A lower bound worked in full for FSiP with F–Si–P at 105°, (4e, 4o)

The model geometry is linear, with these bond lengths in Å: Si–F 1.60; Si–P 1.95. From there the angle F–Si–P is set to 105°. H is the Coulomb Hamiltonian of 4 electrons in the 4 natural orbitals of a ¹A′ CASSCF/def2-SVP solution, with 17 inner orbitals (14 a′, 3 a″) kept full.

Orbitals (Cs labels; main atomic weights):
1 (a″): π(Si–P); P 3p 64%, Si 3p 34%
2 (a′): mixed; Si 3p 38%, P 3p 31%, Si 3s 27%
3 (a′): nonbonding; P 3p 60%, Si 3p 24%
4 (a″): π*(Si–P); Si 3p 61%, P 3p 35%

With E_pq = Σ_σ a†_pσ a_qσ, and leaving out the constant energy of the nuclei and inner orbitals, H = Σ h_pq E_pq + ½ Σ (pq|rs)(E_pq E_rs − δ_qr E_ps). The integrals below, rounded to whole millihartrees (mEh), define this finite model, whose lower bounds say nothing about the continuum. Those not related to them by permutation symmetry are zero.
h₁₁ = −1249, h₂₂ = −1259, h₃₃ = −1168, h₄₄ = −1027, h₁₄ = −26, h₂₃ = −28
(11|11) = 349, (22|22) = 341, (33|33) = 343, (44|44) = 326, (11|22) = 290, (11|33) = 303, (11|44) = 313, (22|33) = 326, (22|44) = 307, (33|44) = 301
(12|12) = 17, (13|13) = 13, (14|14) = 81, (23|23) = 106, (24|24) = 35, (34|34) = 20
(11|14) = 35, (11|23) = 37, (12|13) = 3, (12|24) = −10, (12|34) = 15, (13|24) = 13, (13|34) = 1, (14|22) = −18, (14|23) = 66, (14|33) = 15, (14|44) = −10, (22|23) = −29, (23|33) = 9, (23|44) = −14, (24|34) = −14

Enclose its lowest singlet energy E by a trial state and a certificate short enough to check.

Energy bounds are rounded outwards (lower ones down, upper ones up), and floors on eigenvalues and the certificate's constant are rounded down. Gaps come from the printed energies.

The determinant Φ with occupations |2200⟩ has E₀ = 2h₁₁ + 2h₂₂ + (11|11) + (22|22) + 4(11|22) − 2(12|12) = −3200. These orthogonal functions have its spin:
E₃₂²Φ/2, with coupling to Φ (23|23) = 106, lies −2h₂₂ + 2h₃₃ − (22|22) + (33|33) − 4(11|22) + 4(11|33) + 2(12|12) − 2(13|13) = 244 above it
E₄₁²Φ/2, with coupling to Φ (14|14) = 81, lies −2h₁₁ + 2h₄₄ − (11|11) + (44|44) − 4(11|22) + 4(22|44) + 2(12|12) − 2(24|24) = 453 above it
E₃₂E₄₁Φ, with squared norm 4 and coupling to Φ −2(13|24) + 4(14|23) = 238
E₃₁²E₄₂²Φ/4, with coupling to Φ 0
E₄₂²Φ/2, with coupling to Φ (24|24) = 35
On Φ and these, H − E₀ has the lower triangle [0; 106, 244; 81, 0, 453; 238, 234, 234, 1926; 0, 81, 106, 238, 643; 35, 20, 17, −56, 13, 413]. The coefficients 1, −0.31, −0.14, −0.07, 0.08, −0.07 give E ≤ −3200 − 72.5253/1.1466 ≤ −3263.25. Full CI, which is numerically exact, gives E ≤ −3270.139, so the correlation energy E₀ − E is 70.139 mEh.

On 4 electrons, H is a sum over pairs of K = (h + h′)/3 + v, where h and h′ act on the pair's two electrons and v is their repulsion. A singlet has on average 3 singlet and 3 triplet pairs. Each costs at least K's lowest eigenvalue for its spin (the D condition). The normalized pair 11 has 2×(−1249)/3 + 349 = −483.7, and 12 has (−1249 − 1259)/3 + 290 ± 17. Here are K's blocks, as rounded lower triangles, each with a floor on its eigenvalues that was proved by exact elimination.
Singlet 11, 14, 22, 23, 33, 44: [−483.7; 37.2, −364.7; 17.0, −14.1, −498.3; 4.2, 28.0, −54.2, −377.0; 13.0, 1.4, 106.0, −0.5, −435.7; 81.0, −26.4, 35.0, −19.8, 20.0, −358.7] ≥ −587.7
Singlet 12, 13, 24, 34: [−529.0; 30.7, −489.7; −36.7, 81.0, −420.0; 79.0, 7.3, −37.3, −410.7] ≥ −590.6
Triplet 12, 13, 24, 34: [−563.0; 24.7, −515.7; 16.7, −51.0, −490.0; −53.0, −5.3, −9.3, −450.7] ≥ −598.4
Triplet 14, 23: [−526.7; 2.0, −589.0] ≥ −589.1
So E ≥ −3×590.6 − 3×598.4 = −3567.0, a gap of 423% of the correlation energy.

Holes give the Q condition. The full shell has the Fock elements F₁₁ = −1249 + 349 + 2×290 − 17 + 2×303 − 13 + 2×313 − 81 = 801, F₂₂ = −1259 + 341 + 2×290 − 17 + 2×326 − 106 + 2×307 − 35 = 770, F₃₃ = −1168 + 343 + 2×303 − 13 + 2×326 − 106 + 2×301 − 20 = 896, F₄₄ = −1027 + 326 + 2×313 − 81 + 2×307 − 35 + 2×301 − 20 = 1005, F₁₄ = 2 and F₂₃ = 9, and the energy tr(h + F) = −1231. Its 4 holes have −F for h and the same repulsion, and form 3 singlet and 3 triplet pairs.
Singlet 11, 14, 22, 23, 33, 44: [−185.0; 48.6, −208.0; 17.0, −14.1, −172.3; 4.2, 28.0, −45.3, −123.3; 13.0, 1.4, 106.0, 8.5, −254.3; 81.0, −15.1, 35.0, −19.8, 20.0, −344.0] ≥ −387.1
Singlet 12, 13, 24, 34: [−216.7; 37.0, −249.7; −28.7, 81.0, −249.7; 79.0, 15.3, −31.0, −312.7] ≥ −360.6
Triplet 12, 13, 24, 34: [−250.7; 31.0, −275.7; 8.7, −51.0, −319.7; −53.0, −13.3, −3.0, −352.7] ≥ −375.3
Triplet 14, 23: [−370.0; 2.0, −335.3] ≥ −370.2
So E ≥ −1231 − 3×387.1 − 3×375.3 = −3518.2, a gap of 354%.

Subtracting squares first does better. Let γ_pq = ⟨E_pq⟩ and Γ_pq,rs = Σ_στ ⟨a†_pσ a†_qτ a_sτ a_rσ⟩ = Γ_qp,sr = Γ_rs,pq in a real state, so that ⟨H⟩ = Σ h_pq γ_pq + ½ Σ (pr|qs) Γ_pq,rs. ‖B‖² is ⟨B†B⟩ summed over any spin components, P†_pq = a†_p↑a†_q↓ + a†_q↑a†_p↓ (one term if p = q), and σ_pq = a†_p σ a_q with Pauli's matrices.
s₁ = ‖E₁₄ + 0.93E₂₃ + 0.49E₃₂ + 0.38E₄₁‖² = 0.1444γ₁₁ + 0.2401γ₂₂ + 0.8649γ₃₃ + γ₄₄ + 1.1444Γ₁₄,₄₁ + 1.105Γ₂₃,₃₂ + 0.76Γ₁₁,₄₄ + 1.6868Γ₁₂,₄₃ + 2.2324Γ₁₃,₄₂ + 0.9114Γ₂₂,₃₃
s₂ = ‖P†₂₂ − 0.53P†₂₃ + 0.33P†₃₃ + 0.07P†₄₄‖² = 1.6756 − 1.2809γ₂₂ − 0.3898γ₃₃ − 0.0049γ₄₄ + 1.4098γ₂₃ + 0.5Γ₂₂,₂₂ + 0.2809Γ₂₃,₂₃ + 0.2809Γ₂₃,₃₂ + 0.05445Γ₃₃,₃₃ + 0.00245Γ₄₄,₄₄ − 1.06Γ₂₂,₂₃ + 0.33Γ₂₂,₃₃ + 0.07Γ₂₂,₄₄ − 0.3498Γ₂₃,₃₃ − 0.0742Γ₂₃,₄₄ + 0.0231Γ₃₃,₄₄
s₃ = ‖P†₁₂ − 0.51P†₂₄ + 0.26P†₃₄‖² = 2.6554 − γ₁₁ − 1.2601γ₂₂ − 0.0676γ₃₃ − 0.3277γ₄₄ + 1.02γ₁₄ + 0.2652γ₂₃ + Γ₁₂,₁₂ + Γ₁₂,₂₁ + 0.2601Γ₂₄,₂₄ + 0.2601Γ₂₄,₄₂ + 0.0676Γ₃₄,₃₄ + 0.0676Γ₃₄,₄₃ − 1.02Γ₁₂,₂₄ + 0.52Γ₁₂,₃₄ − 1.02Γ₁₂,₄₂ + 0.52Γ₁₂,₄₃ − 0.2652Γ₂₄,₃₄ − 0.2652Γ₂₄,₄₃
s₄ = ‖P†₁₁ + 0.5P†₁₄ + 0.18P†₄₄‖² = 1.5324 − 1.25γ₁₁ − 0.2824γ₄₄ − 1.18γ₁₄ + 0.5Γ₁₁,₁₁ + 0.25Γ₁₄,₁₄ + 0.25Γ₁₄,₄₁ + 0.0162Γ₄₄,₄₄ + Γ₁₁,₁₄ + 0.18Γ₁₁,₄₄ + 0.18Γ₁₄,₄₄
s₅ = ‖σ₂₂ + 0.48σ₁₁ + 0.32σ₂₃‖² = 0.6912γ₁₁ + 3γ₂₂ + 0.3072γ₃₃ + 1.92γ₂₃ − 0.6912Γ₁₁,₁₁ − 0.96Γ₁₂,₁₂ − 1.92Γ₁₂,₂₁ − 3Γ₂₂,₂₂ − 0.2048Γ₂₃,₂₃ − 0.1024Γ₂₃,₃₂ − 0.3072Γ₁₂,₁₃ − 0.6144Γ₁₂,₃₁ − 1.92Γ₂₂,₂₃
s₆ = ‖P†₁₁ + 0.91P†₂₂ + 0.38P†₄₄ + 0.36P†₃₃‖² = 2.1021 − γ₁₁ − 0.8281γ₂₂ − 0.1296γ₃₃ − 0.1444γ₄₄ + 0.5Γ₁₁,₁₁ + 0.41405Γ₂₂,₂₂ + 0.0648Γ₃₃,₃₃ + 0.0722Γ₄₄,₄₄ + 0.91Γ₁₁,₂₂ + 0.36Γ₁₁,₃₃ + 0.38Γ₁₁,₄₄ + 0.3276Γ₂₂,₃₃ + 0.3458Γ₂₂,₄₄ + 0.1368Γ₃₃,₄₄
s₇ = ‖E₂₄ + 0.96E₃₄ + 0.91E₂₁‖² = 0.8281γ₁₁ + 1.9216γ₄₄ + 1.82γ₁₄ + 0.8281Γ₁₂,₂₁ + Γ₂₄,₄₂ + 0.9216Γ₃₄,₄₃ + 1.82Γ₁₂,₂₄ + 1.7472Γ₁₃,₂₄ + 1.92Γ₂₄,₄₃
s₈ = ‖σ₃₄ − 0.52σ₁₃ + 0.49σ₂₄ + 0.41σ₄₃‖² = 1.3155γ₃₃ + 3.7203γ₄₄ − 0.5408Γ₁₃,₁₃ − 0.2704Γ₁₃,₃₁ − 0.4802Γ₂₄,₂₄ − 0.2401Γ₂₄,₄₂ − 2.3362Γ₃₄,₃₄ − 1.1681Γ₃₄,₄₃ + 0.4264Γ₁₃,₃₄ + 0.8528Γ₁₃,₄₃ + 1.0192Γ₁₄,₂₃ + 0.5096Γ₁₄,₃₂ + 3.12Γ₁₄,₃₃ − 1.2054Γ₂₃,₄₄ − 1.96Γ₂₄,₃₄ − 0.98Γ₂₄,₄₃ − 2.46Γ₃₃,₄₄
s₉ = ‖P†₁₃ + 0.41P†₁₂‖² = 2.3362 − 1.1681γ₁₁ − 0.1681γ₂₂ − γ₃₃ − 0.82γ₂₃ + 0.1681Γ₁₂,₁₂ + 0.1681Γ₁₂,₂₁ + Γ₁₃,₁₃ + Γ₁₃,₃₁ + 0.82Γ₁₂,₁₃ + 0.82Γ₁₂,₃₁
s₁₀ = ‖P†₁₄ + 0.83P†₂₃ + 0.66P†₁₁ − 0.33P†₂₂‖² = 3.9223 − 1.4356γ₁₁ − 0.7978γ₂₂ − 0.6889γ₃₃ − γ₄₄ − 1.32γ₁₄ + 0.5478γ₂₃ + 0.2178Γ₁₁,₁₁ + Γ₁₄,₁₄ + Γ₁₄,₄₁ + 0.05445Γ₂₂,₂₂ + 0.6889Γ₂₃,₂₃ + 0.6889Γ₂₃,₃₂ + 1.32Γ₁₁,₁₄ − 0.2178Γ₁₁,₂₂ + 1.0956Γ₁₁,₂₃ − 0.66Γ₁₄,₂₂ + 1.66Γ₁₄,₂₃ + 1.66Γ₁₄,₃₂ − 0.5478Γ₂₂,₂₃

In ⟨H⟩ − 62s₁ − 87s₂ − 20.2s₃ − 66.4s₄ − 8.2s₅ − 15s₆ − 8s₇ − 8s₈ − 10.9s₉ − 7s₁₀, these coefficients change:
constant: −1.6756×87 − 2.6554×20.2 − 1.5324×66.4 − 2.1021×15 − 2.3362×10.9 − 3.9223×7 ≥ −385.62
γ₁₁: −1249 − 0.1444×62 + 20.2 + 1.25×66.4 − 0.6912×8.2 + 15 − 0.8281×8 + 1.1681×10.9 + 1.4356×7 ≈ −1129.26
γ₂₂: −1259 − 0.2401×62 + 1.2809×87 + 1.2601×20.2 − 3×8.2 + 0.8281×15 + 0.1681×10.9 + 0.7978×7 ≈ −1141.76
γ₃₃: −1168 − 0.8649×62 + 0.3898×87 + 0.0676×20.2 − 0.3072×8.2 + 0.1296×15 − 1.3155×8 + 10.9 + 0.6889×7 ≈ −1181.72
γ₄₄: −1027 − 62 + 0.0049×87 + 0.3277×20.2 + 0.2824×66.4 + 0.1444×15 − 1.9216×8 − 3.7203×8 + 7 ≈ −1099.17
γ₁₄: −52 − 1.02×20.2 + 1.18×66.4 − 1.82×8 + 1.32×7 ≈ 0.43
γ₂₃: −56 − 1.4098×87 − 0.2652×20.2 − 1.92×8.2 + 0.82×10.9 − 0.5478×7 ≈ −194.65
Γ₁₁,₁₁: 174.5 − 0.5×66.4 + 0.6912×8.2 − 0.5×15 − 0.2178×7 ≈ 137.94
Γ₁₂,₁₂: 290 − 20.2 + 0.96×8.2 − 0.1681×10.9 ≈ 275.84
Γ₁₂,₂₁: 17 − 20.2 + 1.92×8.2 − 0.8281×8 − 0.1681×10.9 ≈ 4.09
Γ₁₃,₁₃: 303 + 0.5408×8 − 10.9 ≈ 296.43
Γ₁₃,₃₁: 13 + 0.2704×8 − 10.9 ≈ 4.26
Γ₁₄,₁₄: 313 − 0.25×66.4 − 7 = 289.4
Γ₁₄,₄₁: 81 − 1.1444×62 − 0.25×66.4 − 7 ≈ −13.55
Γ₂₂,₂₂: 170.5 − 0.5×87 + 3×8.2 − 0.41405×15 − 0.05445×7 ≈ 145.01
Γ₂₃,₂₃: 326 − 0.2809×87 + 0.2048×8.2 − 0.6889×7 ≈ 298.42
Γ₂₃,₃₂: 106 − 1.105×62 − 0.2809×87 + 0.1024×8.2 − 0.6889×7 ≈ 9.07
Γ₂₄,₂₄: 307 − 0.2601×20.2 + 0.4802×8 ≈ 305.59
Γ₂₄,₄₂: 35 − 0.2601×20.2 − 8 + 0.2401×8 ≈ 23.67
Γ₃₃,₃₃: 171.5 − 0.05445×87 − 0.0648×15 ≈ 165.79
Γ₃₄,₃₄: 301 − 0.0676×20.2 + 2.3362×8 ≈ 318.32
Γ₃₄,₄₃: 20 − 0.0676×20.2 − 0.9216×8 + 1.1681×8 ≈ 20.61
Γ₄₄,₄₄: 163 − 0.00245×87 − 0.0162×66.4 − 0.0722×15 ≈ 160.63
Γ₁₁,₁₄: 70 − 66.4 − 1.32×7 = −5.64
Γ₁₁,₂₂: 17 − 0.91×15 + 0.2178×7 ≈ 4.87
Γ₁₁,₂₃: 6 − 1.0956×7 ≈ −1.67
Γ₁₁,₃₃: 13 − 0.36×15 = 7.6
Γ₁₁,₄₄: 81 − 0.76×62 − 0.18×66.4 − 0.38×15 ≈ 16.23
Γ₁₂,₁₃: 74 + 0.3072×8.2 − 0.82×10.9 ≈ 67.58
Γ₁₂,₂₄: −20 + 1.02×20.2 − 1.82×8 ≈ −13.96
Γ₁₂,₃₁: 6 + 0.6144×8.2 − 0.82×10.9 ≈ 2.1
Γ₁₂,₃₄: 26 − 0.52×20.2 ≈ 15.5
Γ₁₂,₄₂: −36 + 1.02×20.2 ≈ −15.4
Γ₁₂,₄₃: 132 − 1.6868×62 − 0.52×20.2 ≈ 16.91
Γ₁₃,₂₄: 30 − 1.7472×8 ≈ 16.02
Γ₁₃,₃₄: 2 − 0.4264×8 ≈ −1.41
Γ₁₃,₄₂: 132 − 2.2324×62 ≈ −6.41
Γ₁₃,₄₃: 30 − 0.8528×8 ≈ 23.18
Γ₁₄,₂₂: −20 + 0.66×7 = −15.38
Γ₁₄,₂₃: 30 − 1.0192×8 − 1.66×7 ≈ 10.23
Γ₁₄,₃₂: 26 − 0.5096×8 − 1.66×7 ≈ 10.3
Γ₁₄,₃₃: 2 − 3.12×8 = −22.96
Γ₁₄,₄₄: −20 − 0.18×66.4 ≈ −31.95
Γ₂₂,₂₃: −58 + 1.06×87 + 1.92×8.2 + 0.5478×7 ≈ 53.8
Γ₂₂,₃₃: 106 − 0.9114×62 − 0.33×87 − 0.3276×15 ≈ 15.87
Γ₂₂,₄₄: 35 − 0.07×87 − 0.3458×15 ≈ 23.72
Γ₂₃,₃₃: 18 + 0.3498×87 ≈ 48.43
Γ₂₃,₄₄: −28 + 0.0742×87 + 1.2054×8 ≈ −11.9
Γ₂₄,₃₄: −28 + 0.2652×20.2 + 1.96×8 ≈ −6.96
Γ₂₄,₄₃: −28 + 0.2652×20.2 − 1.92×8 + 0.98×8 ≈ −30.16
Γ₃₃,₄₄: 20 − 0.0231×87 − 0.1368×15 + 2.46×8 ≈ 35.62
Sharing each, unrounded, among its equal moments gives new integrals, and a new K.
Singlet 11, 14, 22, 23, 33, 44: [−476.96; −3.89, −466.96; 4.87, −10.88, −471.15; −1.18, 10.26, −7.84, −467.00; 7.60, −16.24, 15.87, −11.63, −456.23; 16.23, −22.49, 23.72, −8.42, 35.62, −411.52] ≥ −481.51
Singlet 12, 13, 24, 34: [−477.08; 2.40, −469.64; −14.60, 4.81, −417.72; 16.21, 10.95, −51.00, −421.37] ≥ −481.50
Triplet 12, 13, 24, 34: [−485.25; 0.30, −478.17; 0.65, 11.22, −465.06; −0.71, −12.37, −20.84, −462.58] ≥ −485.30
Triplet 14, 23: [−439.86; −0.04, −485.14] ≥ −485.15
So E ≥ −385.62 − 3×481.51 − 3×485.30 = −3286.05, a gap of 23%, and with the short trial state −3286.05 ≤ E ≤ −3263.25.

What each square buys, with the weights optimized afresh each time:
square | E ≥ with those up to it | E ≥ with all but it
s₁ | −3460.3 | −3437.9
s₂ | −3382.9 | −3396.8
s₃ | −3352.8 | −3321.3
s₄ | −3334.9 | −3317.6
s₅ | −3316.7 | −3330.3
s₆ | −3308.1 | −3306.2
s₇ | −3297.0 | −3303.4
s₈ | −3293.4 | −3297.0
s₉ | −3287.4 | −3291.3
s₁₀ | −3285.2 | −3287.4

A semidefinite program over all squares of aa, a†a† and a†a (DQG) certifies −3274.70 (a gap of 6.5%, in 0.01 s). Adding T1 and T2′, the sums of two squares of cubic operators whose three-electron terms cancel, gives −3270.412 (a gap of 0.39%, in 0.04 s).